Hydrogen in a lens-shaped cavity and an electric field

Hard paraboloids keep an electron to r + z < 3 and r − z < 8, with H = −½∇² − 1/r + 0.05z, in atomic units. Enclose E, the lowest level with L_z = 1, in the 3D continuum.

Bounds are rounded outwards (lower ones down, upper ones up), as are the least and greatest ratios before they are added. Gaps come from the printed numbers.

The cavity runs from z = −4 to 1.5, so the free atom gives E ≥ −0.125 − 0.2.

With ξ = r + z, η = r − z and ψ = (x + iy) f(ξ)g(η), r(H − ε)ψ/ψ = α(ξ) + β(η) − 1, where
  αf = −ξf″ − 2f′ + (0.0125ξ² − ½εξ)f,
  βg = −ηg″ − 2g′ + (−0.0125η² − ½εη)g.
For positive f and g that vanish at the wall, min α + min β ≥ 1 proves E ≥ ε, and max α + max β ≤ 1 proves E ≤ ε, since (H − ε)ψ/ψ then has one sign (Barta). Put ξ = 3t in f and η = 8t in g, with derivatives in t from now on. When a quotient's numerator and denominator are expanded in t^j(1 − t)^(n − j), it is a weighted mean of the ratios of their coefficients.

At ε = 0.25:
  αf = −(1/3)t f″ − (2/3)f′ − (0.375t − 0.1125t²)f, and a finite α needs f″(1) = −2f′(1),
  f = (1 − t)(9 − 6t + t²) = 9 − 15t + 7t² − t³,
  α = (10 − 7.375t + 3.2625t² − 1.05t³ + 0.1125t⁴)/(9 − 6t + t²),
  with ratios 10/9 ≈ 1.1111, 32.625/30 ≈ 1.0875, 41.1375/37 ≈ 1.1118, 23.35/20 ≈ 1.1675, 4.95/4 ≈ 1.2375.
  βg = −0.125t g″ − 0.25g′ − (t + 0.8t²)g, and a finite β needs g″(1) = −2g′(1),
  g = (1 − t)(12 + 15t + t² − 10t³ − 7t⁴ + 5t⁵) = 12 + 3t − 14t² − 11t³ + 3t⁴ + 12t⁵ − 5t⁶,
  β = (−0.75 − 2.25t + 1.65t² + 5.75t³ − 17.05t⁴ + 15t⁵ + 0.6t⁶ − 4t⁷)/(12 + 15t + t² − 10t³ − 7t⁴ + 5t⁵),
  with ratios −0.75/12 ≈ −0.0625, −7.5/99 ≈ −0.0758, −27.6/343 ≈ −0.0805, −46/640 ≈ −0.0719, −48.8/683 ≈ −0.0714, −34.65/411 ≈ −0.0843, −8.05/128 ≈ −0.0629, −1.05/16 ≈ −0.0656.
Since 1.087 − 0.085 > 1, E ≥ 0.25.

At ε = 0.28:
  12αf = −4t f″ − 8f′ − (5.04t − 1.35t²)f,
  f = (1 − t)(59 − 39t + 5t² + t³) = 59 − 98t + 44t² − 4t³ − t⁴,
  α = (784 − 569.36t + 196.21t² − 77.85t³ + 1.71t⁴ + 1.35t⁵)/[12(59 − 39t + 5t² + t³)],
  with ratios 784/708 ≈ 1.1073, 3350.64/3072 ≈ 1.0907, 5758.77/5268 ≈ 1.0932, 4934.62/4464 ≈ 1.1054, 2077.2/1872 ≈ 1.1096, 336.06/312 ≈ 1.0771.
  βg = −0.125t g″ − 0.25g′ − (1.12t + 0.8t²)g,
  g = (1 − t)(9 + 13t + t² − 7t³ − 8t⁴ + 5t⁵) = 9 + 4t − 12t² − 8t³ − t⁴ + 13t⁵ − 5t⁶,
  β = (−1 − 2.08t − 1.76t² + 10.98t³ − 19.21t⁴ + 14.56t⁵ + 0.8t⁶ − 4t⁷)/(9 + 13t + t² − 7t³ − 8t⁴ + 5t⁵),
  with ratios −1/9 ≈ −0.1111, −9.08/76 ≈ −0.1195, −35.24/268 ≈ −0.1315, −64.02/508 ≈ −0.1260, −69.49/549 ≈ −0.1266, −46.99/333 ≈ −0.1411, −12.07/104 ≈ −0.1161, −1.71/13 ≈ −0.1315.
Since 1.110 − 0.111 < 1, E ≤ 0.28.

Polynomials fitted to flatten α and β do better, and are checked exactly. Numerical solutions guide the fits and each ε. The ranges are taken at ε ≈ E, and gaps are relative to the rise 0.393 above the free level. Degree 2 gave no enclosure.
degree | range of α | range of β | lower | upper | relative gap | seconds
3 | 0.033 | 0.21 | 0.19 | 0.33 | 0.36 | 0.2
4 | 0.013 | 0.15 | 0.230 | 0.312 | 0.21 | 0.1
6 | 2.9e-5 | 0.0023 | 0.2670 | 0.2681 | 0.0028 | 0.1
8 | 7.7e-8 | 7.1e-5 | 0.267554 | 0.267587 | 8.4e-5 | 0.2
11 | 3.7e-12 | 2.9e-8 | 0.267570393 | 0.267570407 | 3.6e-8 | 0.2
α and β approach the separation constants 1.105 and −0.105 (uncertified).

Varying the coefficient of z:
coefficient of z | lower | upper
−0.05 | 0.40608 | 0.40609
0 | 0.33917 | 0.33918
0.05 | 0.26757 | 0.26758
0.1 | 0.19142 | 0.19143
E is concave in that coefficient, so at 0.05 the chords give −1.524 ≤ ⟨z⟩ ≤ −1.431.